A particle in a polyomino of 15 squares

· A · · ·
B C D E ·
F G H I J
K L M N O

A to O are unit squares. Bound the lowest eigenvalue λ of the continuum −∇² in the lettered region, with ψ = 0 on its walls. How is the kinetic energy shared between the directions?

Bounds, including the ranges in percent, are rounded outwards (lower ones down, upper ones up). Gaps and those ranges come from the printed bounds.

Enlarging the region lowers λ, so the enclosing 5×4 box gives λ ≥ π²(1/25 + 1/16) ≥ 1.011. Rounding it into a disc of the same area 15 also lowers it (Faber–Krahn), so λ ≥ 2.4048²π/15 ≥ 1.211. Along a wall-to-wall chord of length ℓ, the kinetic energy is at least π²/ℓ² per unit probability. Summed over the axis-parallel chords through a point, 1/ℓ² is 1/25 + 1/16 = 41/400 in G and L; 1/16 + 1/16 = 1/8 in C; 1/25 + 1/9 = 34/225 in F, H, I, K, M and N; 1/16 + 1/9 = 25/144 in B, D and E; 1/25 + 1/4 = 29/100 in J and O; 1/16 + 1 = 17/16 in A. So λ ≥ 41π²/400 ≥ 1.011.

The inscribed 4×3 rectangle BCDEFGHIKLMN gives λ ≤ 25π²/144 ≤ 1.714. A better trial state mixes the normalized ground states of three rectangles, each extended by zero: u₁ on BCDEFGHIKLMN (4×3, level 1.714), u₂ on FGHIJKLMNO (5×2, level 2.863) and u₃ on ACGL (1×4, level 10.49). Where they overlap, (∫uᵢuⱼ, ∫∇uᵢ·∇uⱼ) is (0.753, 1.13) for u₁u₂; (0.516, 0.638) for u₁u₃; (0.273, 0.278) for u₂u₃. These are rounded to the safe side, and ψ = 20u₁ + 3u₂ + u₃ has ∫ψ² ≥ 522.638 and ∫|∇ψ|² ≤ 884.645, so λ ≤ 1.693.

Hersch's method gives each shared edge its own number p, and adds p∫ψ² over that edge to the energy on one side and −p∫ψ² on the other, which changes nothing in total. Each square then separates into intervals with these Robin coefficients at their ends (∞ at walls), and λ is at least the lowest square's level. The table gives each interval's two coefficients and its ground state, with rounded constants and coordinates measured within the square, and adds up the exact levels, each rounded down.

square | x ends: ground state | y ends: ground state | level ≥
A | (∞, ∞): sin(πx) | (−2.9, ∞): sinh(2.88(1−y)) | 9.869 − 8.306 = 1.563
B | (∞, −1.03): sinh(0.301x) | (−0.39, ∞): sin(1.27(1−y)) | −0.091 + 1.622 = 1.531
C | (1.03, 0.17): cos(0.981x − 0.81) | (−0.48, 2.9): sin(0.748(1−y) + 0.25) | 0.962 + 0.559 = 1.521
D | (−0.17, 0.49): cos(0.462x + 0.35) | (−0.52, ∞): sin(1.14(1−y)) | 0.213 + 1.309 = 1.522
E | (−0.49, ∞): sin(1.18(1−x)) | (−0.95, ∞): sin(0.385(1−y)) | 1.382 + 0.148 = 1.530
F | (∞, −0.79): sin(0.777x) | (0.64, 0.39): cos(0.968y − 0.58) | 0.604 + 0.936 = 1.540
G | (0.79, −0.09): cos(0.712x − 0.84) | (0.64, 0.48): cos(1.01y − 0.57) | 0.506 + 1.018 = 1.524
H | (0.09, 0.47): cos(0.710x − 0.13) | (0.6, 0.52): cos(1.01y − 0.54) | 0.504 + 1.021 = 1.525
I | (−0.47, 1.54): sin(0.504(1−x) + 0.32) | (0.51, 0.95): cos(1.13y − 0.43) | 0.254 + 1.268 = 1.522
J | (−1.54, ∞): sinh(1.34(1−x)) | (0.48, ∞): sin(1.83(1−y)) | −1.806 + 3.340 = 1.534
K | (∞, −0.82): sin(0.722x) | (∞, −0.64): sin(1.00y) | 0.520 + 1.005 = 1.525
L | (0.82, −0.09): cos(0.724x − 0.85) | (∞, −0.64): sin(1.00y) | 0.524 + 1.005 = 1.529
M | (0.09, 0.37): cos(0.653x − 0.14) | (∞, −0.6): sin(1.05y) | 0.426 + 1.108 = 1.534
N | (−0.37, 0.96): sin(0.442(1−x) + 0.43) | (∞, −0.51): sin(1.15y) | 0.195 + 1.333 = 1.528
O | (−0.96, ∞): sin(0.345(1−x)) | (∞, −0.48): sin(1.19y) | 0.119 + 1.407 = 1.526

Hence λ ≥ 1.521, set by C. Subdividing tightens this. Each row below uses the optimal p on its grid for the lower bound, and Rayleigh–Ritz with piecewise biquadratic functions for the upper one. Graded parts grow as 1:3:5:… from both ends.

parts per side | numbers p | functions | lower | upper | gap/upper | time
1 | 21 | 43 | 1.526 | 1.578 | 3.3% | 5 ms
2 equal | 102 | 205 | 1.541 | 1.571 | 1.9% | 10 ms
4 equal | 444 | 889 | 1.554 | 1.569 | 0.96% | 30 ms
8 equal | 1848 | 3697 | 1.5611 | 1.5674 | 0.40% | 0.2 s
8 graded | 1848 | 3697 | 1.5637 | 1.5668 | 0.20% | 0.2 s
16 graded | 7536 | 15073 | 1.56581 | 1.56669 | 0.056% | 1.1 s

The certificate's 1.521 closes 87% of the gap between Faber–Krahn's 1.211 and the upper bound 1.56669.

Let T be the ground state's kinetic energy along the x axis. Multiplying that term by t is the same as dividing lengths along the axis by √t, and the new level is at most 1.56669 + (t − 1)T.

t | lower | upper | hence
0.25 | 1.1263 | 1.1280 | T ≤ 0.588
0.64 | 1.3754 | 1.3769 | T ≤ 0.532
0.81 | 1.4671 | 1.4686 | T ≤ 0.525
1.21 | 1.6702 | 1.6719 | T ≥ 0.492
1.44 | 1.7826 | 1.7843 | T ≥ 0.490
4 | 2.9562 | 2.9587 | T ≥ 0.463

With 1.56581 ≤ λ ≤ 1.56669, T is 31% to 34% of λ along x (the best trial state has 32.4%).